Bounds on the magnetization curve of the mixed-spin (1/2, 1) Heisenberg antiferromagnet on a bond-depleted body-centred cubic lattice, J = (1, 1, 1/2)

Spins 1/2 (A and B sites) and 1 (C sites) sit on an infinite body-centred cubic lattice with 2/5 of its bonds removed. Its 3D cell has five sites (A1, A2, B1, B2, C), and A2(−1,0,0) is A2 shifted by (−1,0,0) cells. Each cell's twelve bonds form three symmetry classes:
class 1, J₁ = 1: A1–A2, A1–A2(−1,0,0), A1–A2(0,1,0), A1–A2(−1,1,0) (making sheets)
class 2, J₂ = 1: A1–B1, A1–B1(−1,1,0), A2–B2(1,0,1), A2–B2(0,−1,1) (making chains)
class 3, J₃ = 1/2: B1–C, B1–C(1,−1,0), B2–C, B2–C(−1,−1,0) (making sheets)
H = Σ J Sᵢ·Sⱼ − h Σ Sᶻᵢ counts each bond once, with ħ = 1. Bound the ground-state energy per site e at every h ≥ 0, and the field h* at which all spins become polarized.

Decimal bounds and ranges are rounded outwards (lower ends down, upper ends up). Gaps come from the rounded bounds.

Let c₁, c₂, c₃ be the mean of ⟨S·S⟩ over each class, and m that of ⟨Sᶻ⟩, which by site letter is m = (2/5)m(A) + (2/5)m(B) + (1/5)m(C). Then e = (4/5)c₁ + (4/5)c₂ + (2/5)c₃ − hm. A piece with total spin T has Tᶻ ≤ T, so any rising line under its levels, plotted against T, is an operator inequality in Tᶻ. Averaged over the piece's symmetry copies, it holds for these means in any state. S₁, S₂, … are a piece's spins as listed, and a sum of spins shares its letter with its quantum number.

The bond A1–A2 has levels −3/4, 1/4 at T = 0, 1, so c₁ ≥ max[−3/4, 2m(A) − 3/4].
The bond A1–B1 likewise gives c₂ ≥ max[−3/4, m(A) + m(B) − 3/4].
The bond B1–C has levels −1, 1/2 at T = 1/2, 3/2, so c₃ ≥ max[−1, (3/2)m(B) + (3/2)m(C) − 7/4].
(a) On the six-arm star {A1, A2, B1, A2(−1,0,0), A2(0,1,0), A2(−1,1,0), B1(−1,1,0)}, K = S₂+…+S₇ and T = S₁+K give S₁·K = (1/2)T(T+1) − (1/2)K(K+1) − 3/8. Its lowest level for each T is −1, −3/2, −2, 3/2 at T = 1/2, 3/2, 5/2, 7/2, and Tᶻ averages to 5m(A) + 2m(B). So
  4c₁ + 2c₂ ≥ max[−2, (35/2)m(A) + 7m(B) − 43/4].
(b) On the square {B1, B1(−1,1,0), A1, C} (opposite corners first), K = S₁+S₂, L = S₃+S₄ and T = K+L give K·L = (1/2)T(T+1) − (1/2)L(L+1) − (1/2)K(K+1). Its lowest level for each T is −5/2, −1, 3/2 at T = 1/2, 3/2, 5/2, and Tᶻ averages to m(A) + 2m(B) + m(C). So
  2c₂ + 2c₃ ≥ max[−5/2, (3/2)m(A) + 3m(B) + (3/2)m(C) − 13/4, (5/2)m(A) + 5m(B) + (5/2)m(C) − 19/4].
(c) On the two-arm star {A1, B1, B1(−1,1,0)}, K = S₂+S₃ and T = S₁+K give S₁·K = (1/2)T(T+1) − (1/2)K(K+1) − 3/8. Its lowest level for each T is −1, 1/2 at T = 1/2, 3/2, and Tᶻ averages to m(A) + 2m(B). So
  2c₂ ≥ max[−1, (3/2)m(A) + 3m(B) − 7/4].
(d) On the four-arm star {B1, A1, A1(1,−1,0), C, C(1,−1,0)}, K = S₂+S₃+S₄+S₅ and T = S₁+K give S₁·K = (1/2)T(T+1) − (1/2)K(K+1) − 3/8. Its lowest level for each T is −1, −3/2, −2, 3/2 at T = 1/2, 3/2, 5/2, 7/2, and Tᶻ averages to 2m(A) + m(B) + 2m(C). So
  2c₂ + 2c₃ ≥ max[−2, 7m(A) + (7/2)m(B) + 7m(C) − 43/4].

Minimizing e under these, with c₁ ≤ 1/4, c₂ ≤ 1/4, c₃ ≤ 1/2, |m(A)| ≤ 1/2, |m(B)| ≤ 1/2 and |m(C)| ≤ 1, gives a broken line:
h | optimal c₁, c₂, c₃ | optimal m(A), m(B), m(C) | e ≥
0 to 3/2 | −1/4, −1/2, −1/2 | 1/4, −5/24, 1 | −4/5 − (13/60)h
3/2 to 27/16 | −1/4, −1/2, −3/16 | 1/4, 0, 1 | −27/40 − (3/10)h
27/16 to 12/5 | −21/76, −17/38, −23/152 | 9/38, 5/76, 1 | −243/380 − (61/190)h
12/5 to 20/7 | −3/8, −1/4, −1/4 | 3/16, 5/16, 11/16 | −3/5 − (27/80)h
20/7 to 3 | −17/44, −5/22, −19/88 | 2/11, 15/44, 15/22 | −127/220 − (19/55)h
3 to 105/26 | −17/44, −5/22, 23/88 | 2/11, 15/44, 1 | −17/44 − (9/22)h
105/26 to 11/2 | −37/76, −1/38, 1/2 | 5/38, 1/2, 1 | −4/19 − (43/95)h
above 11/2 | 1/4, 1/4, 1/2 | 1/2, 1/2, 1 | 3/5 − (3/5)h
As e is concave in h, and its slope is at least −3/5, only the corners need proof, each by a positive combination of the inequalities. For example:
  h = 0: e = (2/5)(2c₁ + c₂) + (2/5)(c₂ + c₃) ≥ −2/5 − 2/5 = −4/5
  h = 20/7: e = (2/7)(c₁ − 2m(A)) + (3/7)(c₂ − m(A) − m(B)) + (1/7)(2c₃ − 3m(B) − 3m(C)) + (9/35)(2c₁ + c₂) + (1/35)(4c₂ + 4c₃ − 5m(A) − 10m(B) − 5m(C)) ≥ −3/14 − 9/28 − 1/2 − 9/35 − 19/70 = −219/140
  h = 11/2: e = (2/5)(−m(B)) + (1/2)(−m(C)) + (4/5)(c₁ − 2m(A)) + (1/5)(2c₃ − 3m(B) − 3m(C)) + (1/5)(4c₂ − 3m(A) − 6m(B)) ≥ −1/5 − 1/2 − 3/5 − 7/10 − 7/10 = −27/10

Trial states give upper bounds. In the cone state the spins have azimuth 0° at A1, 180° at A2, 180° at B1, 180° at B2, 0° at C, advancing by 0°, 0° and 180° per cell along the axes, and one polar angle θ. So e ≤ −(3/5) sin²θ + (3/5) cos²θ − (3/5)h cos θ, which is least at cos θ = (1/4)h, up to 1.
State 1 has all spins up: c₁ = 1/4, c₂ = 1/4, c₃ = 1/2 and m = 3/5, so e ≤ 3/5 − (3/5)h.

The pieces are added one at a time below. Gaps are relative to 0.600, the size of the trial energy at h = 0. The last column is what the inequalities allow once e is at most the trial energy, before that is rounded.
h | e ≥ from bonds | with (a) | with (b) | with (c) | with (d) | e ≤ | gap | m over its saturated value
0 | −1.600 | −1.100 | −0.900 | −0.900 | −0.800 | −0.600 (cone) | 33% | ≤ 0.57
1 | −1.700 | −1.263 | −1.063 | −1.050 | −1.017 | −0.675 (cone) | 57% | ≤ 0.75
2 | −1.800 | −1.425 | −1.282 | −1.282 | −1.282 | −0.900 (cone) | 64% | 0.08 to 0.86
3 | −1.900 | −1.620 | −1.620 | −1.614 | −1.614 | −1.275 (cone) | 57% | 0.26 to 0.95
4 | −2.200 | −2.080 | −2.080 | −2.023 | −2.023 | −1.800 (state 1) | 37% | 0.45 to 1.00
5 | −2.600 | −2.540 | −2.540 | −2.474 | −2.474 | −2.400 (state 1) | 12% | 0.65 to 1.00

Above h = 11/2 the lower bound equals the polarized state's energy, so h* ≤ 11/2. The cone is lower than that state up to h = 4. Small tilts εu, with u = 9, −9, −3, −3, 1 on A1, A2, B1, B2, C and reversed with each step along the third axis, do better. As Σ(uᵢ − uⱼ)² is 1296, 576 and 64 by class, they change a cell's energy by ε²/2 times hΣSᵢuᵢ² − ΣJSᵢSⱼ(uᵢ − uⱼ)² = 91h − 484, which is negative for h < 484/91. So 5.318 ≤ h* ≤ 5.500.